Relaxation rate of a birth–death process with pairwise autocatalysis

A count n = 0, 1, 2, … rises by one at rate b(n) = 16 + 2n + 0.1n(n − 1) (inflow + division + pairwise autocatalysis) and falls by one at rate d(n) = 2n(n − 1) + 4n²/(n² + 1) (pairwise competition + sigmoidal predation). Bound the generator's gap Δ, with no cut-off on n.

Bounds are rounded outwards (lower ones down, upper ones up), and the constant B in Hardy's inequality is rounded up. Percentages come from the printed bounds.

For any observable f, the differences f(n+1) − f(n) decay under a tridiagonal matrix whose row n is −d(n), a(n) = b(n) + d(n+1), −b(n+1). Constants drop out, so its lowest level is Δ. A positive trial vector with successive ratios v(n) gives Chen's Barta-type bound Δ ≥ inf κ(n), κ = a(n) − d(n)/v(n−1) − b(n+1)v(n).
With v = 1, κ = (19n⁵ + 28n⁴ + 37n³ + 8n² + 58n)/[5(n² + 1)(n² + 2n + 2)], and runs 0, 3, 6, 813/85, 13.3, 17.0, …. Its least value is at n = 0, and gives no bound.

From π(n+1)/π(n) = b(n)/d(n+1), the equilibrium π runs 0.0104, 0.0833, 0.2083, 0.2697, 0.2196, 0.1262, 0.0553, 0.0195, 0.0058, …, with median 3. Hardy's inequality gives Δ ≥ 1/(4B), where B is the largest product of a tail's probability and the resistance Σ1/(πb) between it and the median. From the unrounded π, the largest on each side are 0.0937 × 0.904 for n ≤ 1 and 0.209 × 0.345 for n ≥ 5. So Δ ≥ 1/(4 × 0.0848) ≥ 2.94.

To force κ ≥ x, take p(n) = b(n+1)v(n) from the pivots p(n) = a(n) − x − b(n)d(n)/p(n−1). Long values of b, d and a are shown to five digits, but used unrounded:
n | b | d | a | p at x = 8.9, rounded down | at 9, up
0 | 16 | 0 | 18 | 9.1 | 9
1 | 18 | 2 | 25.2 | 12.3 | 12.2
2 | 20.2 | 7.2 | 35.8 | 15 | 14.9
3 | 22.6 | 15.6 | 4281/85 | 17.9 | 17.8
4 | 25.2 | 472/17 | 4488/65 | 21 | 20.8
5 | 28 | 570/13 | 3400/37 | 24.5 | 23.9
6 | 31 | 2364/37 | 118.92 | 29.1 | 27.1
7 | 34.2 | 87.92 | 9759/65 | 37.9 | 30.2
8 | 37.6 | 7536/65 | 185.55 | – | 32.3
9 | 41.2 | 6066/41 | 225.16 | – | 27.5
10 | 45 | 183.96 | 16407/61 | – | −41
As p(7) ≥ b(8), continue with v = 1. Then κ(8 + j) − 8.9 ≥ (38j⁵ + 1487j⁴ + 23160j³ + 179141j² + 686610j + 1040030)/[10(j² + 18j + 82)(j² + 16j + 65)] ≥ 0, so Δ ≥ 8.9. The pivot −41 shows that a finite block has a level at or below 9, so Δ ≤ 9.

The same two tests, with x optimized:
pivots kept | tail v | Δ ≥ | Δ ≤ | width over the best upper bound | seconds
2 | 1 | 2.65 | 14.7 | 134% | 0.2
4 | 1 | 6.87 | 11.0 | 46% | 0.2
6 | 1 | 8.70 | 9.39 | 7.7% | 0.1
7 | 1 | 8.899 | 9.12 | 2.5% | 0.2
9 | 1 | 8.9654 | 8.981 | 0.17% | 0.2
11 | 1 | 8.96868 | 8.96930 | 0.0069% | 0.2
13 | 1 | 8.96878 | 8.96881 | <0.001% | 0.2

So 8.96878 ≤ Δ ≤ 8.96881, a width of under 0.001% of the upper bound. Hardy reaches 33% of that bound. The test function n has ⟨b⟩/Var n ≈ 23.7/2.26, about 1.17 times that bound (uncertified).